Boundary terms in a cluster bound for the Kondo lattice model on the triangular lattice at n = 1

Spin-½ electrons move on an infinite two-dimensional lattice. Each site i also has a localized spin ½, labelled i′. The bond vectors, in the lattice basis, are (1,0), (0,1), (1,1). Each site has six bonds.

  H = −Σ_bonds t T_ij + Σ_sites J_K S_i·S_i′,

with T_ij = Σ_σ (c†_iσ c_jσ + h.c.), n_i = n_i↑ + n_i↓ and S_i the spin at i. Here t = 1 and J_K = 4. There is n = 1 electron per site, and e is the ground-state energy per site.

Take the cluster 00 01 10 11, with sites numbered 1 to 4 in that order. Sites are named by position, so 10 is the site at (1,0). Which equalities between the means of equivalent operators raise its lower bound on e most, once the weights of H's own terms are optimized?

Bounds are rounded outwards (lower ones down, upper ones up). Gaps and percentages come from the printed numbers.

Averaging a ground state over the lattice's symmetries keeps its energy and gives equivalent terms equal means. So if a cluster operator h has the same total coefficient, for each type of term, as one cell of H − μ Σ n_i, then e − μ = ⟨h⟩, which is at least the lowest level λ of h over all sectors of particle number and Sᶻ. Each bound has its own best μ, and a cluster's means refer to a mixture of the lowest states of h with the right density. The cluster has the bonds 12 13 14 24 34. Equal weights give
  h = −0.6(T_12 + T_13 + T_14 + T_24 + T_34) + (S_1·S_1′ + S_2·S_2′ + S_3·S_3′ + S_4·S_4′) − μ[0.25(n_1 + n_2 + n_3 + n_4)],
and e ≥ −4.1255 at μ ≈ 0.00. The largest sector has 346 states. Some of the means that should agree are (uncertified)
  S_1·S_1′ −0.497, S_2·S_2′ −0.573;
  T_12 0.667, T_14 0.642;
  n_1 0.984, n_2 1.016.
The optimized weights, at μ = 0.1, round to
  h = −2.07(T_12 + T_13 + T_24 + T_34)/4 − 0.93 T_14 + 3.94(S_1·S_1′ + S_4·S_4′)/2 + 0.06(S_2·S_2′ + S_3·S_3′)/2 − 0.1(n_1 + n_4)/2.
With 0, 1, 2, … electrons the lowest levels are about 0.00, −2.59, −4.080, −4.099, −4.106, −4.083, −3.88, −2.34, −0.20. The proved minimum gives e ≥ −4.1060 + 0.1 = −4.0060.

Upper bounds come from trial states. Uncorrelated sites, filled at random so as to minimize just the on-site terms, have energy −3. A Fermi sea among frozen local spins (hardly any net spin) gives e ≤ −2.2023. Separate strips holding 11/15 of the bonds, in matrix-product states of bond dimension 120, give e ≤ −3.3597. A gap is the distance from a lower bound to −3.3597, relative to the energy −3 + 3.3597 = 0.3597 gained over the uncorrelated sites.

If operators F and G are equivalent in the lattice, a multiple of F − G may be added to h, and the best one forces ⟨F⟩ = ⟨G⟩. Below, operators are averaged over the permutations generated by (2 3) and (1 4). We write d_i = n_i↑ n_i↓, P_ij = c†_i↑ c†_i↓ c_j↓ c_j↑ + h.c., X_ij = Σ_σ (c†_iσ c_jσ + h.c.) n_i,−σ, S_ij = ½ c†_i σ c_j + h.c. (σ being the Pauli matrices) and R_kij = c†_k↑ c†_k↓ (c_i↓ c_j↑ + c_j↓ c_i↑) + h.c. For the five types of operator whose means disagree most, among simple ones on up to three orbitals, imposing just the most violated relation gives
  S_1′·S_14 − S_2′·S_12, with mean 0.116: e ≥ −3.9376;
  n_1 S_1′·S_2 − n_1 S_1′·S_4, with mean 0.055: e ≥ −3.9921;
  X_14 − X_21, with mean 0.049: e ≥ −3.9723;
  n_1 S_1′·S_4′ − n_2 S_1′·S_2′, with mean 0.048: e ≥ −3.9997;
  d_2 T_14 − d_1 T_24, with mean 0.032: e ≥ −3.9997.
Each step below makes such trials and keeps the best, reoptimizing all coefficients. An arrow is a translation, and ~ another symmetry.
step | F | G | their sites | ⟨F⟩, ⟨G⟩ before | both after | lower bound | its rise as a share of the starting gap
1 | S_1′·S_14 | S_2′·S_12 | 00 11 ~ 01 00 | 0.133, 0.017 | 0.109 | −3.9376 | 11%
2 | n_1 S_1′·S_2 | n_2 S_1·S_2′ | 00 01 ~ 01 00 | 0.042, 0.009 | 0.010 | −3.9256 | 1.9%
3 | R_124 | R_214 | 00 01 11 ~ 01 00 11 | 0.067, 0.042 | 0.058 | −3.9201 | 0.9%
4 | X_21 | X_12 | 01 00 ~ 00 01 | 0.331, 0.318 | 0.323 | −3.9166 | 0.5%
5 | n_2 T_14 | n_1 T_24 | 01 00 11 ~ 00 01 11 | 0.493, 0.484 | 0.483 | −3.9157 | 0.1%
6 | n_1 n_4 | n_1 n_2 | 00 11 ~ 00 01 | 0.939, 0.934 | 0.936 | −3.9153 | 0.1%
7 | P_14 | P_12 | 00 11 ~ 00 01 | 0.051, 0.046 | 0.046 | −3.9143 | 0.2%
8 | S_1′·S_2′ | S_1′·S_4′ | 00 01 ~ 00 11 | −0.093, −0.103 | −0.096 | −3.9138 | 0.1%
9 | d_1 S_4·S_4′ | d_2 S_1·S_1′ | 00 11 ~ 01 00 | −0.043, −0.046 | −0.043 | −3.9122 | 0.2%
10 | n_2 S_1·S_2′ | n_1 S_1′·S_4 | 01 00 ~ 00 11 | 0.016, 0.011 | 0.012 | −3.9111 | 0.2%

Optimizing the weights of H's terms imposes 3 relations and gives −4.0060. Whole families (on any orbitals, primed or not), with Y_ij = Σ_σ (c†_iσ c_jσ + h.c.)(n_i,−σ − n_j,−σ)², add to that:
family | more relations | lower bound | share of that gap closed
+ S_k·S_ij | 4 | −3.9287 | 12%
+ n_k S_i·S_j | 10 | −3.9586 | 7.3%
+ d_k S_i·S_j | 10 | −3.9591 | 7.3%
+ X_ij | 2 | −3.9723 | 5.2%
+ S_i·S_j | 4 | −3.9920 | 2.2%
+ d_i d_j | 1 | −3.9955 | 1.6%
+ d_k T_ij | 1 | −3.9997 | 1.0%
+ n_k T_ij | 1 | −4.0007 | 0.8%
+ Y_ij | 1 | −4.0045 | 0.2%
+ P_ij | 1 | −4.0054 | 0.1%
+ the families on up to two orbitals together | 13 | −3.9518 | 8.4%
+ the families on up to three orbitals together | 40 | −3.9100 | 15%
The first eight families' largest mismatches at the optimized weights are S_1′·S_14 0.133 against S_2′·S_12 0.017; n_1 S_1′·S_2 0.057 against n_1 S_1′·S_4 0.002; d_1 S_1′·S_2 0.001 against d_1 S_1′·S_4 −0.020; X_14 0.371 against X_21 0.322; S_1′·S_2 0.059 against S_1·S_4′ 0.036; d_1 d_2 0.004 against d_1 d_4 0.00001; d_2 T_14 0.048 against d_1 T_24 0.016; n_2 T_14 0.573 against n_1 T_24 0.543.
The families n_i n_j, n_i d_j, d_i and R_kij, with five relations in all, gain next to nothing alone and have no row. The last row took 1 s from a warm start, and the ten chosen relations reach 99% of its gain over their starting point.

The gap 0.5503 of the best bound splits among the terms of H by the difference of their uncertified means:
term | coefficient per site | mean in the bound | in the best trial state | part of the gap
S_i·S_i′ | 4 | −0.5818 | −0.6652 | −0.334
T_ij | −3 | 0.5276 | 0.2329 | 0.884

Result: −3.9100 ≤ e ≤ −3.3597, a gap of 153%. The lower bound comes from adding the families on up to three orbitals together, by a separate certificate that is not shown.